Testing ten moments of two boson modes

The a are boson annihilation operators. Does any state have these means?
  (a) ⟨a₁a₂⟩ = 0.1, ⟨a₁²a₂⟩ = −0.1, ⟨a₁†a₁⟩ = 0.85, ⟨a₂†a₂⟩ = 0.8, ⟨a₁²a₂²⟩ = −0.6, ⟨a₁†a₁a₂⟩ = 0, ⟨a₂†a₁a₂⟩ = −0.3, ⟨a₂†²a₂²⟩ = 0.5, ⟨a₂†a₁a₂²⟩ = −0.5, ⟨a₁†a₂†a₁a₂⟩ = 0.4
  (b) ⟨a₁a₂⟩ = −0.08, ⟨a₁²a₂⟩ = 0, ⟨a₁†a₁⟩ = 1.02, ⟨a₂†a₂⟩ = 0.28, ⟨a₁²a₂²⟩ = −0.2, ⟨a₁†a₁a₂⟩ = −0.34, ⟨a₂†a₁a₂⟩ = −0.16, ⟨a₂†²a₂²⟩ = 0.08, ⟨a₂†a₁a₂²⟩ = −0.1, ⟨a₁†a₂†a₁a₂⟩ = 0.18
  (c) ⟨a₁a₂⟩ = 0.08, ⟨a₁²a₂⟩ = 0, ⟨a₁†a₁⟩ = 0.24, ⟨a₂†a₂⟩ = 1.04, ⟨a₁²a₂²⟩ = 0, ⟨a₁†a₁a₂⟩ = −0.04, ⟨a₂†a₁a₂⟩ = 0.12, ⟨a₂†²a₂²⟩ = 0.64, ⟨a₂†a₁a₂²⟩ = 0, ⟨a₁†a₂†a₁a₂⟩ = 0.04
  (d) ⟨a₁a₂⟩ = 0.12, ⟨a₁²a₂⟩ = 0, ⟨a₁†a₁⟩ = 0.2, ⟨a₂†a₂⟩ = 0.36, ⟨a₁²a₂²⟩ = −0.2, ⟨a₁†a₁a₂⟩ = 0.08, ⟨a₂†a₁a₂⟩ = 0.12, ⟨a₂†²a₂²⟩ = 0.16, ⟨a₂†a₁a₂²⟩ = 0, ⟨a₁†a₂†a₁a₂⟩ = 0.04

(a) For A = x₁·a₁ + x₂·a₁†a₂† + x₃·a₁a₂ + x₄·a₂†a₂ with real x, every state has ⟨A†A⟩ = xᵀMx ≥ 0. Here Mᵢⱼ is the real part of ⟨Oᵢ†Oⱼ⟩, for the operators O in A. The given means are real, so the adjoint of each operator has the same mean:
  M₁₁ = ⟨a₁†a₁⟩; M₁₂ = ⟨a₁²a₂⟩; M₁₃ = ⟨a₁†a₁a₂⟩; M₁₄ = ⟨a₂†a₁a₂⟩
  M₂₂ = 1 + ⟨a₁†a₁⟩ + ⟨a₂†a₂⟩ + ⟨a₁†a₂†a₁a₂⟩; M₂₃ = ⟨a₁²a₂²⟩; M₂₄ = ⟨a₁a₂⟩ + ⟨a₂†a₁a₂²⟩
  M₃₃ = ⟨a₁†a₂†a₁a₂⟩; M₃₄ = ⟨a₂†a₁a₂²⟩
  M₄₄ = ⟨a₂†a₂⟩ + ⟨a₂†²a₂²⟩
With the given numbers, M = [[0.85, −0.1, 0, −0.3], [−0.1, 3.05, −0.6, −0.4], [0, −0.6, 0.4, −0.5], [−0.3, −0.4, −0.5, 1.3]]. No principal 2 × 2 minor is negative. Completing squares,
  20xᵀMx = (1/2)(−6x₂ + 4x₃ − 5x₄)² + (1/17)(17x₁ − 2x₂ − 6x₄)² + (1/13158)(−806x₂ + 387x₄)² − (2557/387)x₂².

The squared forms are independent, so a negative coefficient makes xᵀMx negative for some x, and no state has these means. For example, A = a₁ + 4a₁a₂ + a₁†a₂† + 2a₂†a₂ demands 1 + 4⟨a₁a₂⟩ + 2⟨a₁†a₁⟩ + 5⟨a₂†a₂⟩ + 4⟨a₂†a₁a₂⟩ + 2⟨a₁²a₂⟩ + 8⟨a₁†a₁a₂⟩ + 20⟨a₂†a₁a₂²⟩ + 8⟨a₁²a₂²⟩ + 17⟨a₁†a₂†a₁a₂⟩ + 4⟨a₂†²a₂²⟩ ≥ 0, but 1 + 4·0.1 + 2·0.85 + 5·0.8 + 4·(−0.3) + 2·(−0.1) + 20·(−0.5) + 8·(−0.6) + 17·0.4 + 4·0.5 = −0.3.

(b) With the given numbers, M = [[1.02, 0, −0.34, −0.16], [0, 2.48, −0.2, −0.18], [−0.34, −0.2, 0.18, −0.1], [−0.16, −0.18, −0.1, 0.36]]. Completing squares,
  50xᵀMx = (1/51)(51x₁ − 17x₃ − 8x₄)² + (1/30)(−30x₂ + 10x₃ − 23x₄)² + (2/47)(47x₂ − 16x₄)² − (94137/7990)x₄².

No state has these means: A = 2a₁ + 5a₁a₂ + a₁†a₂† + 2a₂†a₂ demands 1 + 4⟨a₁a₂⟩ + 5⟨a₁†a₁⟩ + 5⟨a₂†a₂⟩ + 8⟨a₂†a₁a₂⟩ + 4⟨a₁²a₂⟩ + 20⟨a₁†a₁a₂⟩ + 24⟨a₂†a₁a₂²⟩ + 10⟨a₁²a₂²⟩ + 26⟨a₁†a₂†a₁a₂⟩ + 4⟨a₂†²a₂²⟩ ≥ 0, but 1 + 4·(−0.08) + 5·1.02 + 5·0.28 + 8·(−0.16) + 20·(−0.34) + 24·(−0.1) + 10·(−0.2) + 26·0.18 + 4·0.08 = −0.3.

(c) With the given numbers, M = [[0.24, 0, −0.04, 0.12], [0, 2.32, 0, 0.08], [−0.04, 0, 0.04, 0], [0.12, 0.08, 0, 1.68]]. Completing squares,
  25xᵀMx = (−x₁ + x₃)² + (1/5)(5x₁ + 3x₄)² + (2/29)(29x₂ + x₄)² + (5819/145)x₄².

No square has a negative coefficient, which proves nothing by itself. But the means are those of (2 − a₁† + 3a₂† + a₁†a₂† + a₁†² − 2a₂†²)|0⟩, of squared norm 25.

(d) With the given numbers, M = [[0.2, 0, 0.08, 0.12], [0, 1.6, −0.2, 0.12], [0.08, −0.2, 0.04, 0], [0.12, 0.12, 0, 0.52]]. Completing squares,
  25xᵀMx = (2x₁ − 5x₂ + x₃)² + (x₁ + 10x₂ + 3x₄)² + (1/4)(−27x₂ + 4x₄)² − (1069/4)x₂².

No state has these means: A = 2a₁ − 5a₁a₂ − a₁†a₂† demands 1 + 5⟨a₁†a₁⟩ + ⟨a₂†a₂⟩ − 4⟨a₁²a₂⟩ − 20⟨a₁†a₁a₂⟩ + 10⟨a₁²a₂²⟩ + 26⟨a₁†a₂†a₁a₂⟩ ≥ 0, but 1 + 5·0.2 + 0.36 − 20·0.08 + 10·(−0.2) + 26·0.04 = −0.2.